Temple's inequality by Wick ordering in two dimensions

(a) A particle in two dimensions has H = −∇² + V with V = x⁴/10 + y⁴/10 + x² + xy + 4y² (ħ²/2m = 1). E₀ is its lowest energy. Enclose E₀ from the mean and variance of H in a Gaussian.
(b) As in (a), with V = x⁴/2 + y⁴/10 + x² + xy + 4y².
(c) As in (a), with V = x⁴ + y⁴/10 + x² + xy + 4y².

Bounds are rounded outwards (lower ones down, upper ones up), and energy variances are rounded up. Gaps and percentages come from the rounded numbers as printed.

(a) The ground state is unchanged by every reversal of coordinates that keeps V; let E₁ be the next such level. With V₀ = x² + 9y²/4,
  V − V₀ = (1/10)(x² − 5/3)² + (1/10)(y² + 5/12)² + (1/3)(x + 3y/2)² + 11y²/12 − 85/288
V₀'s first such excited state is the one that grows as x² times its Gaussian, at 1 + 3/2 + 2 + 2 = 13/2, so E₁ ≥ 13/2 − 85/288 > 31/5 = ρ. If E₁ ≥ ρ, then (H − E₀)(H − ρ) ≥ 0, so a state of mean energy η < ρ and variance σ² gives Temple's bounds η − σ²/(ρ − η) ≤ E₀ ≤ η.

If a Gaussian φ² gives x the variance α, the Wick powers :x²: = x² − α, :x³: = x³ − 3αx and :x⁴: = x⁴ − 6αx² + 3α² are orthogonal, with ⟨(:xⁿ:)²⟩ = n!αⁿ. Mixed powers are their products. In them, the constant term of Hφ/φ is η and the rest gives σ².

Take φ = e^(−x²/2 − y²), with variances (1/2, 1/4). Then
  Hφ/φ = x⁴/10 + y⁴/10 + xy + 3
    = (1/10):x⁴: + (1/10):y⁴: + (3/10):x²: + :xy: + (3/20):y²: + 99/32
  σ² = (1/10)²(3/2) + (1/10)²(3/32) + (3/10)²(1/2) + (1/8) + (3/20)²(1/8) ≤ 0.189
with 66% of that from :xy:. So η = 99/32 and E₀ ≥ 99/32 − 0.189/(31/5 − 99/32) > 3.032.

Take φ = e^(−3x²/5 − y²), with variances (5/12, 1/4). Then
  Hφ/φ = x⁴/10 + y⁴/10 − 11x²/25 + xy + 16/5
    = (1/10):x⁴: + (1/10):y⁴: − (19/100):x²: + :xy: + (3/20):y²: + 247/80
  σ² = (1/10)²(625/864) + (1/10)²(3/32) + (19/100)²(25/72) + (5/48) + (3/20)²(1/8) ≤ 0.128
with 81% of that from :xy:. So η = 247/80 and E₀ ≥ 247/80 − 0.128/(31/5 − 247/80) > 3.046.

So 3.046 ≤ E₀ ≤ 3.088, a gap of 1.4% of the zero-point energy. Numerically (uncertified) E₀ ≈ 3.0661. On the same scale the lower bounds 3.032 and 3.046 miss it by 1.1% and 0.66%, and the upper bounds 3.094 and 3.088 by 0.91% and 0.71%.

(b) With V₀ = 9x²/4 + 9y²/4,
  V − V₀ = (1/2)(x² − 19/12)² + (1/10)(y² + 5/12)² + (1/3)(x + 3y/2)² + 11y²/12 − 61/48
V₀'s first such excited state is the one that grows as x² times its Gaussian, at 3/2 + 3/2 + 3 + 3 = 9, so E₁ ≥ 9 − 61/48 > 77/10 = ρ.

Take φ = e^(−x² − y²), with variances (1/4, 1/4). Then
  Hφ/φ = x⁴/2 + y⁴/10 − 3x² + xy + 4
    = (1/2):x⁴: + (1/10):y⁴: − (9/4):x²: + :xy: + (3/20):y²: + 269/80
  σ² = (1/2)²(3/32) + (1/10)²(3/32) + (9/4)²(1/8) + (1/16) + (3/20)²(1/8) ≤ 0.723
with 88% of that from :x²:. So η = 269/80 and E₀ ≥ 269/80 − 0.723/(77/10 − 269/80) > 3.195.

Take φ = e^(−3x²/4 − y²), with variances (1/3, 1/4). Then
  Hφ/φ = x⁴/2 + y⁴/10 − 5x²/4 + xy + 7/2
    = (1/2):x⁴: + (1/10):y⁴: − (1/4):x²: + :xy: + (3/20):y²: + 523/160
  σ² = (1/2)²(8/27) + (1/10)²(3/32) + (1/4)²(2/9) + (1/12) + (3/20)²(1/8) ≤ 0.176
with 47% of that from :xy:. So η = 523/160 and E₀ ≥ 523/160 − 0.176/(77/10 − 523/160) > 3.229.

So 3.229 ≤ E₀ ≤ 3.269, a gap of 1.2% of the zero-point energy. Numerically (uncertified) E₀ ≈ 3.2475. On the same scale the lower bounds 3.195 and 3.229 miss it by 1.6% and 0.57%, and the upper bounds 3.363 and 3.269 by 3.6% and 0.66%.

(c) With V₀ = 9x²/4 + 9y²/4,
  V − V₀ = (x² − 7/8)² + (1/10)(y² + 5/4)² + (1/2)(x + y)² + y² − 59/64
V₀'s first such excited state is the one that grows as x² times its Gaussian, at 3/2 + 3/2 + 3 + 3 = 9, so E₁ ≥ 9 − 59/64 > 8 = ρ.

Take φ = e^(−x² − y²), with variances (1/4, 1/4). Then
  Hφ/φ = x⁴ + y⁴/10 − 3x² + xy + 4
    = :x⁴: + (1/10):y⁴: − (3/2):x²: + :xy: + (3/20):y²: + 553/160
  σ² = (3/32) + (1/10)²(3/32) + (3/2)²(1/8) + (1/16) + (3/20)²(1/8) ≤ 0.442
with 64% of that from :x²:. So η = 553/160 and E₀ ≥ 553/160 − 0.442/(8 − 553/160) > 3.358.

Take φ = e^(−5x²/6 − y²), with variances (3/10, 1/4). Then
  Hφ/φ = x⁴ + y⁴/10 − 16x²/9 + xy + 11/3
    = :x⁴: + (1/10):y⁴: + (1/45):x²: + :xy: + (3/20):y²: + 8213/2400
  σ² = (243/1250) + (1/10)²(3/32) + (1/45)²(9/50) + (3/40) + (3/20)²(1/8) ≤ 0.274
with 71% of that from :x⁴:. So η = 8213/2400 and E₀ ≥ 8213/2400 − 0.274/(8 − 8213/2400) > 3.362.

So 3.362 ≤ E₀ ≤ 3.423, a gap of 1.8% of the zero-point energy. Numerically (uncertified) E₀ ≈ 3.4004. On the same scale the lower bounds 3.358 and 3.362 miss it by 1.2% and 1.1%, and the upper bounds 3.457 and 3.423 by 1.7% and 0.66%.